Temple's inequality for the quantum dimer model on an open ladder of five rungs

The bonds ⟨ij⟩ are 1–2, 1–3, 2–4, 3–4, 3–5, 4–6, 5–6, 5–7, 6–8, 7–8, 7–9, 8–10, 9–10. The states are the coverings of all sites by disjoint bonds. Each way of re-pairing two dimers has amplitude −t, and adds v to the energy of the covering that allows it. Enclose the lowest eigenvalue E₀ for
  (a) t = 1; v = −2
  (b) t = 2; v = −1
  (c) t = 2; v = 5

Bounds on energies and overlaps are rounded outwards (lower ones down, upper ones up). Percentages come from the rounded numbers as printed.

(a) No off-diagonal element is positive, so by Perron–Frobenius some ground state is nonnegative and has every symmetry. Up to the site permutations (1 9)(2 10)(3 7)(4 8) and (1 10)(2 9)(3 8)(4 7)(5 6), the amplitudes (with their weights) are ψ₁ on [1–2 3–4 5–6 7–8 9–10] (1), ψ₂ on [1–2 3–4 5–6 7–9 8–10] (2), ψ₃ on [1–2 3–4 5–7 6–8 9–10] (2), ψ₄ on [1–2 3–5 4–6 7–9 8–10] (2), ψ₅ on [1–3 2–4 5–6 7–9 8–10] (1). The weight w counts the configurations that share an amplitude. H is symmetric for the squared norm Σ wψ², and ⟨H⟩ = Σ wψ(Hψ)/Σ wψ². On the amplitudes, H acts as
  (Hψ)₁ = −8ψ₁ − 2ψ₂ − 2ψ₃
  (Hψ)₂ = −ψ₁ − 6ψ₂ − ψ₄ − ψ₅
  (Hψ)₃ = −ψ₁ − 4ψ₃ − ψ₄
  (Hψ)₄ = −ψ₂ − ψ₃ − 4ψ₄
  (Hψ)₅ = −2ψ₂ − 4ψ₅

Delete row and column 1. What is left maps (5, 1, 2, 4) to (−36, −6, −14, −26), so none of its levels is below the smallest entry-by-entry ratio of the second vector to the first (Barta). By interlacing, the second level of these equations is at least β = −36/5. Then ⟨(H − E₀)(H − β)⟩ ≥ 0 gives E₀ ≥ ⟨H⟩ − σ²/(β − ⟨H⟩), for a state of variance σ² with ⟨H⟩ < β (Temple), while E₀ ≤ ⟨H⟩.

ψ = (4, 2, 1, 0, 1) has Hψ = (−38, −17, −8, −3, −8), and
  ⟨ψ|ψ⟩ = 16 + 8 + 2 + 1 = 27
  ⟨ψ|Hψ⟩ = −152 − 68 − 16 − 8 = −244
  ⟨Hψ|Hψ⟩ = 1444 + 578 + 128 + 18 + 64 = 2232
So ⟨H⟩ = −244/27 ≤ −9.0370 and σ² = 2232/27 − (244/27)² ≈ 0.9986. In terms of the three sums, Temple's bound is (β⟨ψ|Hψ⟩ − ⟨Hψ|Hψ⟩)/(β⟨ψ|ψ⟩ − ⟨ψ|Hψ⟩), so E₀ ≥ [−(36/5)·(−244) − 2232]/[−(36/5)·27 + 244] = −297/31 ≥ −9.5807.

ψ = (15, 6, 3, 2, 2) has Hψ = (−138, −55, −29, −17, −20), and
  ⟨ψ|ψ⟩ = 225 + 72 + 18 + 8 + 4 = 327
  ⟨ψ|Hψ⟩ = −2070 − 660 − 174 − 68 − 40 = −3012
  ⟨Hψ|Hψ⟩ = 19044 + 6050 + 1682 + 578 + 400 = 27754
So ⟨H⟩ = −3012/327 = −1004/109 ≤ −9.2110 and σ² = 27754/327 − (3012/327)² ≈ 0.0319. Then E₀ ≥ [−(36/5)·(−3012) − 27754]/[−(36/5)·327 + 3012] ≥ −9.2269. This state's squared overlap with the ground state is at least (β − ⟨H⟩)/(β − E₀) (Eckart), and so by the lower bound at least 0.992.

Hence −9.2269 ≤ E₀ ≤ −9.2110, a gap of 1.3% of the trial energy's depth below the best unsymmetrized configuration (at −8). Numerically (uncertified) E₀ ≈ −9.2164, so the lower bound has 66% of the slack.

(b) Now
  (Hψ)₁ = −4ψ₁ − 4ψ₂ − 4ψ₃
  (Hψ)₂ = −2ψ₁ − 3ψ₂ − 2ψ₄ − 2ψ₅
  (Hψ)₃ = −2ψ₁ − 2ψ₃ − 2ψ₄
  (Hψ)₄ = −2ψ₂ − 2ψ₃ − 2ψ₄
  (Hψ)₅ = −4ψ₂ − 2ψ₅

Delete row and column 1. What is left maps (3, 1, 2, 3) to (−19, −6, −12, −18), so β = −19/3.

ψ = (3, 2, 1, 1, 1) has Hψ = (−24, −16, −10, −8, −10), and
  ⟨ψ|ψ⟩ = 9 + 8 + 2 + 2 + 1 = 22
  ⟨ψ|Hψ⟩ = −72 − 64 − 20 − 16 − 10 = −182
  ⟨Hψ|Hψ⟩ = 576 + 512 + 200 + 128 + 100 = 1516
So ⟨H⟩ = −182/22 = −91/11 ≤ −8.2727 and σ² = 1516/22 − (182/22)² ≈ 0.4711. Then E₀ ≥ [−(19/3)·(−182) − 1516]/[−(19/3)·22 + 182] = −545/64 ≥ −8.5157.

ψ = (12, 8, 5, 4, 5) has Hψ = (−100, −66, −42, −34, −42), and
  ⟨ψ|ψ⟩ = 144 + 128 + 50 + 32 + 25 = 379
  ⟨ψ|Hψ⟩ = −1200 − 1056 − 420 − 272 − 210 = −3158
  ⟨Hψ|Hψ⟩ = 10000 + 8712 + 3528 + 2312 + 1764 = 26316
So ⟨H⟩ = −3158/379 ≤ −8.3324 and σ² = 26316/379 − (3158/379)² ≈ 0.0056. Then E₀ ≥ [−(19/3)·(−3158) − 26316]/[−(19/3)·379 + 3158] ≥ −8.3353. This state's squared overlap with the ground state is at least 0.998.

Hence −8.3353 ≤ E₀ ≤ −8.3324, a gap of 0.067% of the trial energy's depth below the best unsymmetrized configuration (at −4). Numerically E₀ ≈ −8.33328, so the lower bound has 70% of the slack.

(c) Now
  (Hψ)₁ = 20ψ₁ − 4ψ₂ − 4ψ₃
  (Hψ)₂ = −2ψ₁ + 15ψ₂ − 2ψ₄ − 2ψ₅
  (Hψ)₃ = −2ψ₁ + 10ψ₃ − 2ψ₄
  (Hψ)₄ = −2ψ₂ − 2ψ₃ + 10ψ₄
  (Hψ)₅ = −4ψ₂ + 10ψ₅

Delete row and column 4. What is left maps (1, 1, 1, 2) to (12, 9, 8, 16), so β = 8.

ψ = (2, 2, 4, 4, 3) has Hψ = (16, 12, 28, 28, 22), and
  ⟨ψ|ψ⟩ = 4 + 8 + 32 + 32 + 9 = 85
  ⟨ψ|Hψ⟩ = 32 + 48 + 224 + 224 + 66 = 594
  ⟨Hψ|Hψ⟩ = 256 + 288 + 1568 + 1568 + 484 = 4164
So ⟨H⟩ = 594/85 ≤ 6.9883 and σ² = 4164/85 − (594/85)² ≈ 0.1528. Then E₀ ≥ [8·594 − 4164]/[8·85 − 594] = 294/43 ≥ 6.8372.

ψ = (6, 7, 13, 13, 9) has Hψ = (40, 49, 92, 90, 62), and
  ⟨ψ|ψ⟩ = 36 + 98 + 338 + 338 + 81 = 891
  ⟨ψ|Hψ⟩ = 240 + 686 + 2392 + 2340 + 558 = 6216
  ⟨Hψ|Hψ⟩ = 1600 + 4802 + 16928 + 16200 + 3844 = 43374
So ⟨H⟩ = 6216/891 = 2072/297 ≤ 6.9765 and σ² = 43374/891 − (6216/891)² ≈ 0.0095. Then E₀ ≥ [8·6216 − 43374]/[8·891 − 6216] = 1059/152 ≥ 6.9671. This state's squared overlap with the ground state is at least 0.990.

Hence 6.9671 ≤ E₀ ≤ 6.9765, a gap of 0.31% of the trial energy's depth below the best unsymmetrized configuration (at 10). Numerically E₀ ≈ 6.97484, so the lower bound has 82% of the slack.